What an optimal T2′ certificate looks like

Example 1: germane, in 3-21G

Germane (GeH₄, SMILES [GeH4]). Its nuclei are fixed at these points, in Å:
Ge 0 0 0
H2 0.856 0.856 −0.856
H3 −0.856 0.856 0.856
H4 −0.856 −0.856 −0.856
H5 0.856 −0.856 0.856
We keep 8 electrons in 16 delocalized RHF/3-21G orbitals, and freeze 28 core electrons. They are named by their main parts. Filled in Hartree–Fock: 1 = σ(Ge–H2) + σ(Ge–H3) + σ(Ge–H4) + σ(Ge–H5), 2 = σ(Ge–H2) − σ(Ge–H3) − σ(Ge–H4) + σ(Ge–H5), 3 = σ(Ge–H2) + σ(Ge–H3) − σ(Ge–H4) − σ(Ge–H5), 4 = σ(Ge–H2) − σ(Ge–H3) + σ(Ge–H4) − σ(Ge–H5). Empty: 5 = σ*(Ge–H2) − σ*(Ge–H3) − σ*(Ge–H4) + σ*(Ge–H5), 6 = σ*(Ge–H2) + σ*(Ge–H3) − σ*(Ge–H4) − σ*(Ge–H5), 7 = σ*(Ge–H2) − σ*(Ge–H3) + σ*(Ge–H4) − σ*(Ge–H5), 8 = σ*(Ge–H2) + σ*(Ge–H3) + σ*(Ge–H4) + σ*(Ge–H5). Outer (empty, and beyond the valence shells): 9–12 = s, px, py, pz on Ge; 13 = s on H2; 14 = s on H3; 15 = s on H4; 16 = s on H5.

H is the Hamiltonian in these orbitals, defined by its integrals rounded to doubles, and E₀ is its lowest singlet energy, in this finite basis and not the continuum. Energies are in millihartree, measured from the Hartree–Fock energy, rounded to −2067.61554 hartree. Hartree–Fock means the solution that our iterations reach, which need not be the lowest. Bounds are proved, rounding errors included, and other numbers are only computed. The bounds are rounded outwards, and the windows between them come from the printed numbers. A solve can stop short of its optimum, usually by under 0.1 millihartree, so two solves of the same program can differ slightly.

A lower bound L comes from a semidefinite program that writes H − L as a sum of squares, plus terms that vanish at this electron number and spin. The P, Q and G conditions supply the squares O†O in which O is a sum of terms a_p a_q (P), of terms a†_p a†_q (Q), or of terms a†_p a_q and a constant (G). The T2′ condition supplies (C + u)†(C + u) + (C + v)(C + v)†, whose three-body parts cancel. Here C is a sum of cubic terms a†_p a_q a_r, and u and v are sums of single annihilators. We use the doublet part of T2′, in which C has spin ½ and is a sum of terms E_pq a_r, where E_pq = a†_p↑ a_q↑ + a†_p↓ a_q↓. The dual program minimizes the energy over one- and two-electron density matrices that give the vanishing terms a zero mean and no allowed square a negative one. No real state need have these relaxed density matrices. A square's mean is a quadratic form in its coefficients, so each condition says that this form's matrix has no negative eigenvalue. To write it, we normal-order the terms with respect to Hartree–Fock, and count distinct products of spin-orbital operators as orthonormal.

An upper bound comes from a trial state, for which we try two or more choices of orbitals and starting point, suggested by a rough solve with T2′, and keep the most promising. Apart from the bound, we compute the state's second-order perturbation correction, from a random sample of its terms if there are too many to sum. After the rough solve, each solve starts near the trial state's density matrices or from an earlier solution, so a relaxed value that hardly affects the lower bound can stay too close to the trial state's.

A selected-CI trial state of about 400,000 determinants in localized orbitals gives E₀ ≤ −80.9, and second-order perturbation theory would lower its energy by less than 0.01. P, Q and G give E₀ ≥ −100.0, so the window between the bounds is 19.1 wide. Adding T2′ gives E₀ ≥ −81.4, a window of 0.5.

Where the energy is. The pair energy of two occupied orbitals is the mean of the terms of H that move an electron from each into the empty orbitals.
pair (a selection) | in the trial state | relaxed, with P, Q and G | relaxed, with T2′ too
1,1 | −4.9 | −8.0 | −5.0
1,4 | −6.9 | −9.4 | −6.9
3,4 | −10.8 | −12.5 | −10.8
4,4 | −7.1 | −8.2 | −7.2

Where the slack is. The certificate isn't unique, since a conserved quantity such as N̂ times an annihilator can be moved between C and u and v. We move all of those out of C, which makes its coefficients traceless. A block's weight is the sum of its squared coefficients, its rank counts its orthogonal squares that weigh over 1 millihartree, and its slack is the mean of its squares in the trial state. The slacks add up to the window, apart from rounding. A spin multiplet of squares counts once in the rank, and in full in the weight. With T2′, the ranks can depend on how many squares our solver starts with, and need not be what the optimum requires. With P, Q and G alone:
block | rank | weight | slack
singlet P | 74 | 10000 | 2.69
triplet P | 55 | 15000 | 3.87
singlet Q | 8 | 920 | 1.74
triplet Q | 0 | under 1 | 0.00
singlet G | 48 | 9100 | 7.43
triplet G | 30 | 9200 | 3.20
With T2′:
block | rank | weight | slack
singlet P | 44 | 3700 | 0.02
triplet P | 34 | 2400 | 0.00
singlet Q | 1 | 100 | 0.01
triplet Q | 0 | under 1 | 0.00
singlet G | 5 | 520 | 0.03
triplet G | 9 | 410 | 0.01
T2′ | 16 | 18000 | 0.29

Dressed annihilators. The Hartree–Fock state is annihilated by a_s if s is empty and by a†_s if s is filled. So call a_s the leading term of s, in u if s is empty and in v if it is filled. Let Z be the Gram matrix of the T2′ squares' coefficients, shared equally between the two spins, and let W be its block on the leading terms. Column s of Z W⁻¹ defines a square τ_s with the coefficient 1 on the leading term of s and 0 on the other leading terms. With no repulsion, W could be f − μ on the empty orbitals and μ − f on the filled ones, for the Fock matrix f and a Fermi level μ. The table compares them, for the valence orbitals and one outer orbital of each type. It then gives, in thousandths, the trial state's mean of the leading term's square alone (n_s or 1 − n_s, for one spin), its mean of τ_s, and the mean of τ_s at the relaxed density matrices of P, Q and G, where a negative value is a violation. We start the solver with each W_ss near |f_ss − μ|. We stop it once the bound has settled, so a W_ss that hardly affects the bound can still be well off its optimal value.
orbital (a selection) | f_ss | W_ss | leading term alone | τ_s | τ_s, relaxed
1 | −750 | 475 | 9.2 | 0.07 | −4.2
2 | −476 | 235 | 16.3 | 0.08 | −4.8
3 | −476 | 235 | 16.3 | 0.08 | −4.8
4 | −476 | 235 | 16.3 | 0.08 | −4.8
5 | 396 | 307 | 11.0 | 0.05 | −3.5
6 | 396 | 307 | 11.0 | 0.05 | −3.5
7 | 396 | 307 | 11.0 | 0.05 | −3.5
8 | 431 | 339 | 14.1 | 0.05 | −6.9
9 | 409 | 355 | 1.3 | 0.01 | −0.1
10 | 399 | 351 | 1.8 | 0.01 | −0.2
13 | 1201 | 1042 | 1.1 | 0.00 | 0.0

Off the diagonal:
orbitals (a selection) | f_st | W_st
7,16 (empty) | −181 | −150
5,10 (empty) | −165 | −131
8,15 (empty) | 157 | 128
9,13 (empty) | −76 | −73

Double excitations. If the state has the amplitude t on the excitation i↑ j↓ → a↑ b↓, then to first order τ_a needs the term −t E_bj a_i and τ_i the term t E_jb a_a, in order to vanish on it. First-order perturbation theory with the diagonal of f gives t = −(ai|bj)/Δ, where Δ = f_aa + f_bb − f_ii − f_jj. The trial state's counterpart is ⟨a†_a↑ a†_b↓ a_j↓ a_i↑⟩.
i,j → a,b (a selection) | (ai|bj) | Δ | first-order t | trial state | coefficient in τ_a | in τ_i
1,1 → 7,7 | 38 | 2292 | −0.017 | −0.019 | 0.017 | −0.020
1,1 → 8,8 | 51 | 2362 | −0.022 | −0.029 | 0.021 | −0.028
1,1 → 9,9 | 14 | 2318 | −0.006 | −0.008 | 0.007 | −0.007
1,2 → 5,8 | 30 | 2053 | −0.015 | −0.024 | 0.024 | −0.021
1,2 → 8,10 | −22 | 2056 | 0.011 | 0.013 | −0.013 | 0.011
1,2 → 9,10 | 13 | 2034 | −0.006 | −0.008 | 0.008 | −0.009
2,1 → 5,8 | 36 | 2053 | −0.018 | −0.025 | 0.026 | −0.024
2,2 → 6,6 | 41 | 1744 | −0.024 | −0.030 | 0.029 | −0.028
2,3 → 10,11 | 16 | 1750 | −0.009 | −0.011 | 0.011 | −0.011
3,2 → 7,8 | 32 | 1779 | −0.018 | −0.026 | 0.026 | −0.025
3,3 → 8,8 | 46 | 1814 | −0.025 | −0.036 | 0.032 | −0.034
3,4 → 6,7 | 25 | 1744 | −0.014 | −0.022 | 0.020 | −0.016
4,3 → 6,7 | 37 | 1744 | −0.021 | −0.036 | 0.033 | −0.030
4,4 → 7,7 | 42 | 1744 | −0.024 | −0.034 | 0.032 | −0.027
4,4 → 12,12 | 22 | 1750 | −0.013 | −0.015 | 0.014 | −0.013

Other terms. These are the largest coefficients of E_pq a_r in some of the τ_s. Before each we give the integral (sr|pq), to which its product with a†_s contributes.

τ_7:
p,q,r | (sr|pq) | coefficient
1,3,2 | −50 | −0.06
1,2,3 | −50 | −0.06
6,8,2 | −49 | −0.06
5,8,3 | −49 | −0.06
8,12,1 | 12 | 0.05
2,1,3 | −50 | −0.05
3,1,2 | −50 | −0.05
4,3,3 | −42 | −0.05

τ_16:
p,q,r | (sr|pq) | coefficient
16,16,16 | 555 | 0.02
8,1,16 | −13 | −0.02
12,4,16 | 17 | −0.01
11,3,16 | −17 | 0.01
10,2,16 | −17 | 0.01
16,16,1 | −45 | −0.01
16,16,7 | −73 | −0.01
16,16,6 | −73 | −0.01

How the squares rebuild H. The term a†_s↑ a†_p↓ a_q↓ a_r↑ has the coefficient (sr|pq) in H. The T2′ squares supply it through products of a cubic term with a single operator from u or v, which can carry any of the four indices, and through products of two cubic terms. Up to rounding, the parts in each row add up to the integral.
integral (a selection) | value | single s | single r | single p | single q | two cubic terms | P | Q and G
(1,3|2,7) | −50 | −16 | −1 | −12 | −16 | −3 | 0 | −2
(1,4|1,4) | 86 | 21 | 4 | 21 | 4 | 5 | 1 | 30
(1,4|7,8) | 73 | 13 | 15 | 13 | 18 | 12 | 1 | 1
(1,8|1,8) | 51 | 13 | 7 | 13 | 7 | −4 | 4 | 9
(2,3|2,3) | 70 | 12 | 12 | 12 | 12 | 0 | 1 | 19
(2,3|7,8) | 59 | 14 | 15 | 10 | 11 | 8 | 1 | 0
(2,7|6,8) | −49 | −12 | −17 | −3 | −10 | −2 | −3 | −2
(2,8|2,8) | 46 | 8 | 12 | 8 | 12 | −3 | 6 | 4
(2,8|3,4) | −46 | −12 | −18 | −12 | −3 | 0 | 0 | −1
(7,8|7,8) | 73 | 8 | 4 | 8 | 4 | 8 | 39 | 1
(9,12|9,12) | 37 | 0 | −1 | 0 | −1 | 8 | 30 | 0

Example 2: germylene, in 6-31G

The definitions and methods carry over from above, with every symbol now referring to this example.

Germylene (GeH₂, SMILES [GeH2]). Its nuclei are fixed at these points, in Å:
Ge 0 0 0.069
H2 0 −1.101 −1.103
H3 0 1.101 −1.103
We keep 6 electrons in 17 localized RHF/6-31G orbitals, and freeze 28 core electrons. Filled in Hartree–Fock: 1 = sp(Ge), 2 = σ(Ge–H2), 3 = σ(Ge–H3). Empty: 4 = px(Ge), 5 = σ*(Ge–H2), 6 = σ*(Ge–H3). Outer (empty, and beyond the valence shells): 7–15 = s, px, py, pz, dxy, dyz, dz², dxz, dx²−y² on Ge; 16 = s on H2; 17 = s on H3.

Energies are in millihartree, measured from the Hartree–Fock energy, rounded to −2076.12345 hartree.

A selected-CI trial state of about 20,000 determinants in natural orbitals gives E₀ ≤ −65.40, and second-order perturbation theory would lower its energy by less than 0.01. P, Q and G give E₀ ≥ −74.50, so the window between the bounds is 9.10 wide. Adding T2′ gives E₀ ≥ −65.60, a window of 0.20.

Where the energy is.
pair (a selection) | in the trial state | relaxed, with P, Q and G | relaxed, with T2′ too
1,1: sp(Ge), sp(Ge) | −17.6 | −20.6 | −17.7
1,2: sp(Ge), σ(Ge–H2) | −4.0 | −4.5 | −4.0
2,3: σ(Ge–H2), σ(Ge–H3) | −2.4 | −3.5 | −2.4
3,3: σ(Ge–H3), σ(Ge–H3) | −17.8 | −19.7 | −17.8

Where the slack is. With P, Q and G alone:
block | rank | weight | slack
singlet P | 108 | 35000 | 1.41
triplet P | 89 | 60000 | 0.76
singlet Q | 4 | 600 | 1.05
triplet Q | 0 | under 1 | 0.00
singlet G | 43 | 18000 | 3.65
triplet G | 32 | 17000 | 2.22
With T2′:
block | rank | weight | slack
singlet P | 61 | 9700 | 0.01
triplet P | 47 | 12000 | 0.00
singlet Q | 1 | 31 | 0.01
triplet Q | 0 | under 1 | 0.00
singlet G | 10 | 680 | 0.01
triplet G | 9 | 510 | 0.00
T2′ | 23 | 40000 | 0.16

Dressed annihilators. Here W is nearly singular, so in forming the τ_s we don't count the leading term of 4.
orbital (a selection) | f_ss | W_ss | leading term alone | τ_s | τ_s, relaxed
1 sp(Ge) | −439 | 157 | 31.6 | 0.19 | −6.0
2 σ(Ge–H2) | −502 | 198 | 18.2 | 0.09 | −2.9
3 σ(Ge–H3) | −502 | 197 | 18.2 | 0.09 | −2.9
4 px(Ge) | 20 | 3 | 19.2 | – | –
5 σ*(Ge–H2) | 344 | 300 | 19.1 | 0.05 | −4.3
6 σ*(Ge–H3) | 344 | 300 | 19.1 | 0.05 | −4.3
7 outer s(Ge) | 244 | 237 | 2.1 | 0.01 | 0.4
8 outer px(Ge) | 301 | 289 | 0.8 | 0.01 | 0.0
11 outer dxy(Ge) | 3246 | 2970 | 0.1 | 0.00 | 0.0
16 outer s(H2) | 1068 | 941 | 1.4 | 0.00 | 0.0

Off the diagonal:
orbitals (a selection) | f_st | W_st
1,3 (occupied) | −109 | 94
2,3 (occupied) | −76 | 61
6,17 (empty) | 308 | 254
7,15 (empty) | −83 | −73
4,8 (empty) | −79 | −31
6,9 (empty) | −79 | −56

Double excitations.
i,j → a,b (a selection) | (ai|bj) | Δ | first-order t | trial state | coefficient in τ_a | in τ_i
1,1 → 4,4: sp(Ge), sp(Ge) → px(Ge), px(Ge) | 65 | 918 | −0.071 | −0.130 | – | −0.152
1,1 → 4,8: sp(Ge), sp(Ge) → px(Ge), outer px(Ge) | −25 | 1199 | 0.021 | 0.022 | – | 0.020
1,1 → 6,6: sp(Ge), sp(Ge) → σ*(Ge–H3), σ*(Ge–H3) | 42 | 1566 | −0.027 | −0.040 | 0.038 | −0.063
1,1 → 10,10: sp(Ge), sp(Ge) → outer pz(Ge), outer pz(Ge) | 27 | 1442 | −0.019 | −0.023 | 0.027 | −0.014
1,2 → 5,9: sp(Ge), σ(Ge–H2) → σ*(Ge–H2), outer py(Ge) | 9 | 1571 | −0.006 | −0.010 | 0.009 | −0.002
2,1 → 5,5: σ(Ge–H2), sp(Ge) → σ*(Ge–H2), σ*(Ge–H2) | −13 | 1629 | 0.008 | 0.031 | −0.028 | 0.038
2,2 → 5,5: σ(Ge–H2), σ(Ge–H2) → σ*(Ge–H2), σ*(Ge–H2) | 122 | 1692 | −0.072 | −0.110 | 0.099 | −0.124
2,2 → 9,9: σ(Ge–H2), σ(Ge–H2) → outer py(Ge), outer py(Ge) | 12 | 1576 | −0.008 | −0.009 | 0.010 | −0.008
2,2 → 16,16: σ(Ge–H2), σ(Ge–H2) → outer s(H2), outer s(H2) | 76 | 3140 | −0.024 | −0.025 | 0.027 | −0.007
2,3 → 5,6: σ(Ge–H2), σ(Ge–H3) → σ*(Ge–H2), σ*(Ge–H3) | 11 | 1692 | −0.007 | −0.010 | 0.008 | −0.014
3,1 → 6,10: σ(Ge–H3), sp(Ge) → σ*(Ge–H3), outer pz(Ge) | −12 | 1567 | 0.008 | 0.008 | −0.008 | 0.014
3,1 → 9,6: σ(Ge–H3), sp(Ge) → outer py(Ge), σ*(Ge–H3) | −9 | 1571 | 0.006 | 0.010 | −0.012 | 0.007
3,1 → 9,7: σ(Ge–H3), sp(Ge) → outer py(Ge), outer s(Ge) | 10 | 1471 | −0.007 | −0.008 | 0.008 | −0.007
3,2 → 5,5: σ(Ge–H3), σ(Ge–H2) → σ*(Ge–H2), σ*(Ge–H2) | −7 | 1692 | 0.004 | 0.011 | −0.013 | 0.019
3,2 → 5,6: σ(Ge–H3), σ(Ge–H2) → σ*(Ge–H2), σ*(Ge–H3) | 8 | 1692 | −0.005 | −0.010 | 0.008 | −0.011
3,3 → 4,4: σ(Ge–H3), σ(Ge–H3) → px(Ge), px(Ge) | 17 | 1044 | −0.016 | −0.015 | – | −0.019
3,3 → 6,17: σ(Ge–H3), σ(Ge–H3) → σ*(Ge–H3), outer s(H3) | 48 | 2416 | −0.020 | −0.009 | 0.016 | 0.015
3,3 → 9,9: σ(Ge–H3), σ(Ge–H3) → outer py(Ge), outer py(Ge) | 12 | 1576 | −0.008 | −0.009 | 0.010 | −0.008

Other terms.

τ_2, led by σ(Ge–H2):
p,q,r | (sr|pq) | coefficient
16,16,2: outer s(H2), outer s(H2), σ(Ge–H2) | 480 | −0.33
16,16,5: outer s(H2), outer s(H2), σ*(Ge–H2) | −154 | 0.28
2,2,5: σ(Ge–H2), σ(Ge–H2), σ*(Ge–H2) | −100 | 0.19
5,16,2: σ*(Ge–H2), outer s(H2), σ(Ge–H2) | 119 | −0.19
8,14,1: outer px(Ge), outer dxz(Ge), sp(Ge) | 4 | −0.16
5,2,5: σ*(Ge–H2), σ(Ge–H2), σ*(Ge–H2) | 122 | −0.14
16,5,5: outer s(H2), σ*(Ge–H2), σ*(Ge–H2) | −77 | 0.14
16,5,16: outer s(H2), σ*(Ge–H2), outer s(H2) | −75 | 0.14

τ_10, led by outer pz(Ge):
p,q,r | (sr|pq) | coefficient
10,1,10: outer pz(Ge), sp(Ge), outer pz(Ge) | −16 | 0.05
7,4,4: outer s(Ge), px(Ge), px(Ge) | −3 | −0.05
16,2,16: outer s(H2), σ(Ge–H2), outer s(H2) | −1 | −0.05
17,3,17: outer s(H3), σ(Ge–H3), outer s(H3) | −1 | −0.05
8,8,1: outer px(Ge), outer px(Ge), sp(Ge) | −21 | 0.04
8,4,10: outer px(Ge), px(Ge), outer pz(Ge) | −27 | 0.04
8,14,1: outer px(Ge), outer dxz(Ge), sp(Ge) | 12 | −0.04
16,5,5: outer s(H2), σ*(Ge–H2), σ*(Ge–H2) | 4 | 0.04

How the squares rebuild H.
integral (a selection) | value | single s | single r | single p | single q | two cubic terms | P | Q and G
(1,2|5,2) | 11 | 3 | 3 | 4 | 3 | −3 | 0 | 0
(1,3|1,3) | 15 | −1 | 5 | −1 | 5 | −1 | 1 | 7
(1,3|1,6) | 22 | 12 | −1 | 10 | −1 | 1 | 0 | 0
(2,5|2,5) | 122 | 21 | 32 | 21 | 32 | 6 | 6 | 4
(3,6|17,6) | −77 | −22 | −20 | −14 | −14 | 5 | −13 | 1
(3,17|3,17) | 76 | 2 | 30 | 2 | 30 | 1 | 9 | 1
(3,17|6,17) | −75 | −8 | −36 | −1 | −30 | 2 | −3 | 0
(6,17|6,17) | 94 | 3 | 34 | 3 | 34 | 0 | 20 | 0
(7,8|7,8) | 47 | 1 | −4 | 1 | −4 | 3 | 48 | 0

Example 3: germylene with its Ge–H2 and Ge–H3 bonds stretched to 2.15 Å, in 6-31G*

The definitions and methods carry over from above, with every symbol now referring to this example.

Germylene (GeH₂, SMILES [GeH2]), with its Ge–H2 and Ge–H3 bonds stretched from 1.61 to 2.15 Å. Its nuclei are fixed at these points, in Å:
Ge 0 0 0.092
H2 0 −1.472 −1.474
H3 0 1.472 −1.474
We keep 6 electrons in 22 localized RHF/6-31G* orbitals, and freeze 28 core electrons. Filled in Hartree–Fock: 1 = s(Ge), 2 = σ(Ge–H2), 3 = σ(Ge–H3). Empty: 4 = px(Ge), 5 = σ*(Ge–H2), 6 = σ*(Ge–H3). Outer (empty, and beyond the valence shells): 7–20 = s, px, py, pz, dxy, dyz, dz², dxz, dx²−y², dxy′, dyz′, dz²′, dxz′, dx²−y²′ on Ge; 21 = s on H2; 22 = s on H3.

Energies are in millihartree, measured from the Hartree–Fock energy, rounded to −2076.09420 hartree.

A selected-CI trial state of about 100,000 determinants in natural orbitals gives E₀ ≤ −118.0, and second-order perturbation theory would lower its energy by less than 0.01. P, Q and G give E₀ ≥ −135.2, so the window between the bounds is 17.2 wide. Adding T2′ gives E₀ ≥ −118.7, a window of 0.7.

Where the energy is.
pair (a selection) | in the trial state | relaxed, with P, Q and G | relaxed, with T2′ too
1,1: s(Ge), s(Ge) | −24.7 | −31.1 | −24.9
1,3: s(Ge), σ(Ge–H3) | −10.6 | −11.9 | −10.6
2,2: σ(Ge–H2), σ(Ge–H2) | −28.8 | −30.7 | −28.8
2,3: σ(Ge–H2), σ(Ge–H3) | −4.8 | −6.6 | −4.9

Where the slack is. With P, Q and G alone:
block | rank | weight | slack
singlet P | 201 | 56000 | 3.16
triplet P | 161 | 61000 | 2.29
singlet Q | 4 | 350 | 1.05
triplet Q | 0 | under 1 | 0.00
singlet G | 109 | 26000 | 7.10
triplet G | 95 | 20000 | 3.53
With T2′:
block | rank | weight | slack
singlet P | 99 | 8000 | 0.03
triplet P | 85 | 8000 | 0.01
singlet Q | 1 | 6.9 | 0.00
triplet Q | 0 | under 1 | 0.00
singlet G | 17 | 760 | 0.06
triplet G | 16 | 300 | 0.00
T2′ | 30 | 51000 | 0.56

Dressed annihilators. Here W is nearly singular, so in forming the τ_s we don't count the leading term of 4.
orbital (a selection) | f_ss | W_ss | leading term alone | τ_s | τ_s, relaxed
1 s(Ge) | −543 | 214 | 43.6 | 0.35 | −12.5
2 σ(Ge–H2) | −389 | 99 | 58.8 | 0.60 | 0.6
3 σ(Ge–H3) | −389 | 99 | 58.8 | 0.60 | 0.6
4 px(Ge) | −2 | 2 | 19.7 | – | –
5 σ*(Ge–H2) | 155 | 156 | 57.7 | 0.29 | −6.9
6 σ*(Ge–H3) | 155 | 156 | 57.7 | 0.29 | −6.9
7 outer s(Ge) | 274 | 289 | 2.4 | 0.02 | 0.1
8 outer px(Ge) | 286 | 293 | 1.3 | 0.01 | 0.3
11 outer dxy(Ge) | 1870 | 1681 | 1.7 | 0.01 | −0.7
21 outer s(H2) | 1115 | 961 | 1.1 | 0.01 | 0.0

Off the diagonal:
orbitals (a selection) | f_st | W_st
1,2 (occupied) | −86 | 68
2,3 (occupied) | −28 | 22
14,19 (empty) | −1524 | −1439
13,18 (empty) | −1519 | −1411
15,20 (empty) | −1511 | −1435
12,17 (empty) | −1486 | −1408

Double excitations.
i,j → a,b (a selection) | (ai|bj) | Δ | first-order t | trial state | coefficient in τ_a | in τ_i
1,1 → 4,4: s(Ge), s(Ge) → px(Ge), px(Ge) | 75 | 1082 | −0.069 | −0.115 | – | −0.105
1,1 → 4,8: s(Ge), s(Ge) → px(Ge), outer px(Ge) | −32 | 1370 | 0.023 | 0.028 | – | 0.025
1,1 → 4,14: s(Ge), s(Ge) → px(Ge), outer dxz(Ge) | 23 | 2955 | −0.008 | −0.022 | – | −0.005
1,1 → 6,6: s(Ge), s(Ge) → σ*(Ge–H3), σ*(Ge–H3) | 47 | 1396 | −0.034 | −0.042 | 0.039 | −0.059
1,2 → 4,16: s(Ge), σ(Ge–H2) → px(Ge), outer dxy′(Ge) | −14 | 3387 | 0.004 | 0.013 | – | 0.013
1,3 → 4,14: s(Ge), σ(Ge–H3) → px(Ge), outer dxz(Ge) | −19 | 2801 | 0.007 | 0.016 | – | 0.014
1,3 → 4,19: s(Ge), σ(Ge–H3) → px(Ge), outer dxz′(Ge) | −13 | 3390 | 0.004 | 0.012 | – | 0.012
1,3 → 6,6: s(Ge), σ(Ge–H3) → σ*(Ge–H3), σ*(Ge–H3) | −8 | 1242 | 0.006 | 0.045 | −0.041 | 0.036
1,3 → 6,17: s(Ge), σ(Ge–H3) → σ*(Ge–H3), outer dyz′(Ge) | −11 | 3729 | 0.003 | 0.013 | −0.007 | 0.015
2,1 → 5,7: σ(Ge–H2), s(Ge) → σ*(Ge–H2), outer s(Ge) | −16 | 1361 | 0.012 | 0.014 | −0.011 | 0.011
2,1 → 11,4: σ(Ge–H2), s(Ge) → outer dxy(Ge), px(Ge) | −20 | 2800 | 0.007 | 0.017 | −0.018 | 0.011
2,1 → 12,5: σ(Ge–H2), s(Ge) → outer dyz(Ge), σ*(Ge–H2) | 19 | 2948 | −0.006 | −0.018 | 0.016 | −0.024
2,2 → 4,4: σ(Ge–H2), σ(Ge–H2) → px(Ge), px(Ge) | 10 | 774 | −0.013 | −0.014 | – | −0.011
2,2 → 5,5: σ(Ge–H2), σ(Ge–H2) → σ*(Ge–H2), σ*(Ge–H2) | 122 | 1088 | −0.112 | −0.200 | 0.183 | −0.203
2,2 → 21,21: σ(Ge–H2), σ(Ge–H2) → outer s(H2), outer s(H2) | 70 | 3008 | −0.023 | −0.017 | 0.020 | −0.002
2,3 → 5,6: σ(Ge–H2), σ(Ge–H3) → σ*(Ge–H2), σ*(Ge–H3) | 16 | 1088 | −0.015 | −0.020 | 0.018 | −0.022
3,2 → 5,6: σ(Ge–H3), σ(Ge–H2) → σ*(Ge–H2), σ*(Ge–H3) | 6 | 1088 | −0.006 | −0.021 | 0.014 | −0.017

Other terms.

τ_5, led by σ*(Ge–H2):
p,q,r | (sr|pq) | coefficient
2,2,2: σ(Ge–H2), σ(Ge–H2), σ(Ge–H2) | −87 | −0.20
5,2,2: σ*(Ge–H2), σ(Ge–H2), σ(Ge–H2) | 122 | 0.18
11,4,13: outer dxy(Ge), px(Ge), outer dz²(Ge) | 14 | 0.13
21,21,2: outer s(H2), outer s(H2), σ(Ge–H2) | −175 | −0.13
6,1,13: σ*(Ge–H3), s(Ge), outer dz²(Ge) | 25 | 0.12
4,1,11: px(Ge), s(Ge), outer dxy(Ge) | −30 | −0.09
14,4,15: outer dxz(Ge), px(Ge), outer dx²−y²(Ge) | −4 | −0.09
5,2,5: σ*(Ge–H2), σ(Ge–H2), σ*(Ge–H2) | −54 | −0.09

τ_7, led by outer s(Ge):
p,q,r | (sr|pq) | coefficient
4,1,8: px(Ge), s(Ge), outer px(Ge) | 43 | 0.05
8,4,7: outer px(Ge), px(Ge), outer s(Ge) | −25 | 0.05
16,11,7: outer dxy′(Ge), outer dxy(Ge), outer s(Ge) | −20 | 0.04
19,14,7: outer dxz′(Ge), outer dxz(Ge), outer s(Ge) | −20 | 0.04
18,13,7: outer dz²′(Ge), outer dz²(Ge), outer s(Ge) | −21 | 0.04
17,12,7: outer dyz′(Ge), outer dyz(Ge), outer s(Ge) | −24 | 0.04
20,15,7: outer dx²−y²′(Ge), outer dx²−y²(Ge), outer s(Ge) | −20 | 0.04
11,11,7: outer dxy(Ge), outer dxy(Ge), outer s(Ge) | 286 | −0.03

How the squares rebuild H.
integral (a selection) | value | single s | single r | single p | single q | two cubic terms | P | Q and G
(1,3|1,6) | 29 | 12 | −2 | 12 | 2 | 1 | 3 | 1
(1,3|4,11) | 19 | 10 | 0 | 0 | 4 | 3 | 1 | 1
(1,4|1,4) | 75 | 24 | 0 | 24 | 0 | 10 | 11 | 6
(2,5|2,5) | 122 | 20 | 29 | 20 | 29 | 10 | 10 | 4
(2,5|21,5) | −78 | −21 | −15 | −17 | −9 | −1 | −20 | 5
(3,22|6,22) | −75 | −3 | −40 | 0 | −33 | −2 | 3 | 0
(12,17|12,17) | 104 | 3 | 47 | 3 | 47 | 4 | 4 | −3
(15,20|15,20) | 103 | 4 | 43 | 4 | 43 | −1 | 13 | −3